Planar squeezing of a spin 4: bounds from sums of squares

How closely can a spin have both S_x = 3.5 and S_y = 0? The mean of (S_x − 3.5)² + 4 S_y² is that of H + 12.25. On the 9 states of S = 4, with [S_x, S_y] = iS_z,
H = S_x² + 4 S_y² − 7 S_x.
Bound the lowest eigenvalue E.

Bounds are rounded outwards (lower ones down, upper ones up). Gaps come from the printed numbers, unless stated otherwise.

A coherent state along the unit vector n has ⟨S_x²⟩ = 14 n_x² + 2, so ⟨H⟩ = 14 n_x² + 56 n_y² − 28 n_x + 10. At n = (1, 0, 0), E ≤ −4.00. With m the projection on the unrounded best n, the states m = 3 and 2 lie 14.0 and 26.0 above m = 4, and |⟨4|H|2⟩| ≈ 10.6. Mixing m ≥ 2 gives E ≤ −7.763 and m ≥ 0 gives E ≤ −8.785.

Berezin–Lieb. H is an integral over coherent-state projectors, which resolve the identity, of a function found by S_x → 5 n_x and S_x² → 5·5.5 n_x² − 2.5. So E is at least that function's minimum on the sphere. The function is 27.5 n_x² + 110 n_y² − 35 n_x − 12.5. Completing squares, E ≥ −12.5 − 17.5²/27.5 ≥ −23.64.

Real squares. No multiple of the Casimir S_x² + S_y² + S_z² = 20 is needed. Completing each square, E ≥ 0 − 3.5² ≥ −12.25. Equality would need the sharp values S_x = 3.5 and S_y = 0, against ΔS_y ΔS_z ≥ |⟨S_x⟩|/2 = 1.75.

Complex squares are positive too, and bring in the commutators:
A = 1.09 S_x − 3.2, A†A = 1.1881 S_x² − 6.976 S_x + 10.24,
B = 0.09 S_z − 0.6 iS_y, B†B = 0.36 S_y² + 0.0081 S_z² − 0.054 S_x.
With 0.09 times the Casimir,
H + 1.8 = 1.09 S_x² + 4.09 S_y² + 0.09 S_z² − 7 S_x = A†A/1.09 + B†B/0.09 + r S_y² − 3.2²/1.09,
where r = 4.09 − 0.6²/0.09 ≈ 0.090 > 0. So E ≥ −1.8 − 3.2²/1.09 ≥ −11.20.

Diagonalization gives E ≤ −8.97039, which is about 4.97 below the best coherent state's −4.000. Gaps are shares of that 4.97. The ground state's unrounded moments give ⟨A†A/1.09⟩ ≈ 1.6, ⟨B†B/0.09⟩ ≈ 0.61 and ⟨r S_y²⟩ ≈ 0.048. The best sums of squares of polynomials of degree d in the spin give these bounds, beside the (uncertified) moments of their dual solutions. Each row has its own certificate, which isn't printed, so d = 1 can beat the rounded squares above.
d | operators | E ≥ | gap | ⟨S_x²⟩ | ⟨S_y²⟩ | ⟨S_z²⟩ | ⟨S_x⟩ | time
1 | 4 | −11.16624 | 44% | 8.93 | 0.21 | 10.86 | 2.99 | 30 ms
2 | 9 | −8.97564 | 0.11% | 13.31 | 0.53 | 6.16 | 3.49 | 70 ms
3 | 16 | −8.97045 | 0.0012% | 13.32 | 0.54 | 6.14 | 3.49 | 0.2 s
exact | – | −8.97040 | – | 13.32 | 0.54 | 6.14 | 3.49 | –

For other spins, with the linear terms multiplied by S/4, the energy, that scale and each method's gap are below. The row S = 4 uses the figures above, and the others unrounded ones.
S | E ≤ | scale | Berezin–Lieb | real squares | d = 1 | d = 2
2 | −1.07 | 2.07 | 437% | 96% | 67% | ≤0.01%
4 | −8.97 | 4.97 | 295% | 66% | 44% | 0.11%
8 | −43.57 | 11.3 | 224% | 48% | 33% | 0.11%
16 | −186.49 | 24.2 | 192% | 39% | 30% | 0.22%